Is HNCSe linear or bent?

Let ρ be the departure of the H–N–C angle of HNCSe from 180°, in radians, and model the bend as motion in a whole plane with radius ρ. In cm⁻¹,

H = −21.3∇² + V, V = −1787ρ² + 1317ρ⁴.

V was fitted to CCSD(T)/def2-TZVPP energies along a relaxed scan to ρ = 1.4 (rms error 10 cm⁻¹), and K = 21.3 comes from the mass-weighted length of that path's inner part; the rounded numbers define H. Its levels E(n, ℓ) have n radial nodes and angular momentum ℓ. Bound γ = 1 − 4[E(0,1) − E(0,0)]/[E(1,0) − E(0,0)], which is −1 for a harmonic linear molecule and +1 for a rigidly bent one. All claims are about this model, not about experiment.

Bounds, including derived ones, are rounded outwards (lower ones down, upper ones up). Slacks come from the printed numbers.

V is lowest, −606.2, at an angle of 132.8°. Put t = ρ². The uncertainty relation in sector ℓ is ⟨−∇²⟩⟨t⟩ ≥ (ℓ + 1)², so a line under V(t) gives a bound. V exceeds its tangent at t = b by 1317(t − b)². For ℓ = 0, b = 0.695 gives −636.14 + 2√(21.3·43.63), so E(0,0) ≥ −576. For ℓ = 1, b = 0.74 gives −721.19 + 4√(21.3·162.16), so E(0,1) ≥ −487. For ℓ = 2, b = 0.8 gives −842.88 + 6√(21.3·320.2), so E(0,2) ≥ −348.

From above, the radial function ρ^p exp(−kt) has ⟨tʲ⟩ = (p + 1)…(p + j)/(2k)ʲ and kinetic energy 2Kk(1 + ℓ²/p), or 2Kk at ℓ = 0. For ℓ = 0, p = 3 and k = 3.27 give kinetic energy 139.30 and ⟨V⟩ = −1092.97 + 615.83, so E(0,0) ≤ −337. For ℓ = 1, p = 3 and k = 3.18 give kinetic energy 180.62 and ⟨V⟩ = −1123.90 + 651.18, so E(0,1) ≤ −292. For ℓ = 2, p = 4 and k = 3.56 give kinetic energy 303.31 and ⟨V⟩ = −1254.92 + 779.38, so E(0,2) ≤ −172.2.

Barta's bound, the least local energy Hψ/ψ of a nodeless radial function, can follow the shape of V. The function exp(−7.525t)(1 + 0.902t)^12 has local energy

(−281.075 − 1557.67t + 2430.5t² − 3003.28t³ + 1071.52t⁴)/(1 + 0.902t)²,

which dips to −373.8 at t = 0.26 and −373.8 at t = 1.1. The table gives its minimum, checked by Sturm's theorem, and each bound's slack, which is its distance to the opposite bound in the last row of the final table, relative to the zero-point energy 243.7.

ℓ | Barta's function | bound | slack | slack of the tangent | slack from above
0 | exp(−7.525t)(1 + 0.902t)^12 | −374 | 4.7% | 88% | 10%
1 | ρ exp(−8.908t)(1 + 0.544t)^19 | −309.5 | 1.4% | 74% | 5.8%
2 | ρ² exp(−10.395t)(1 + 0.39t)^28 | −183.8 | 0.92% | 68% | 3.8%

E(1,0) has a node, so Barta's bound does not reach it. Write V = −5807.97 + 3744.4ρ² + 1317(ρ² − 2.1)², and replace the square of R = ρ² − 2.1 by RPR ≤ R², where P projects on N states of the oscillator in front, as Bazley and Fox do. That lowers every level and leaves a finite matrix. With Ritz values from above, in N + 1 states:

N | E(0,0) | E(0,1) | E(0,2) | E(1,0) | γ | time
2 | [−2994, −227] | [−2436, −193] | [−1880, −86] | [−1855, 381] | no bound | 10 ms
4 | [−806, −354] | [−369, −302] | [−185.7, −180.3] | [−299, 105] | [−36, 1] | 10 ms
6 | [−363.00, −362.50] | [−306.51, −306.15] | [−181.76, −181.55] | [71.6, 73.3] | [0.476, 0.487] | 10 ms
8 | [−362.50992, −362.50922] | [−306.16787, −306.16705] | [−181.5649, −181.5635] | [73.187, 73.202] | [0.482732, 0.482766] | 20 ms
10 | [−362.50935, −362.50932] | [−306.16710, −306.16708] | [−181.56362, −181.56360] | [73.19918, 73.19953] | [0.482752, 0.482754] | 20 ms

So in this model HNCSe is quasi-linear, on the bent side. Its ground level lies below the barrier to linearity, by about 363 cm⁻¹. E(1,0) − E(0,2), which is zero for an oscillator, lies in [254.76, 254.77].

Gaps and ratios use the printed bounds unless stated. Intermediate decimals and uncertified values are each rounded from full precision. The verdict uses the row N = 10.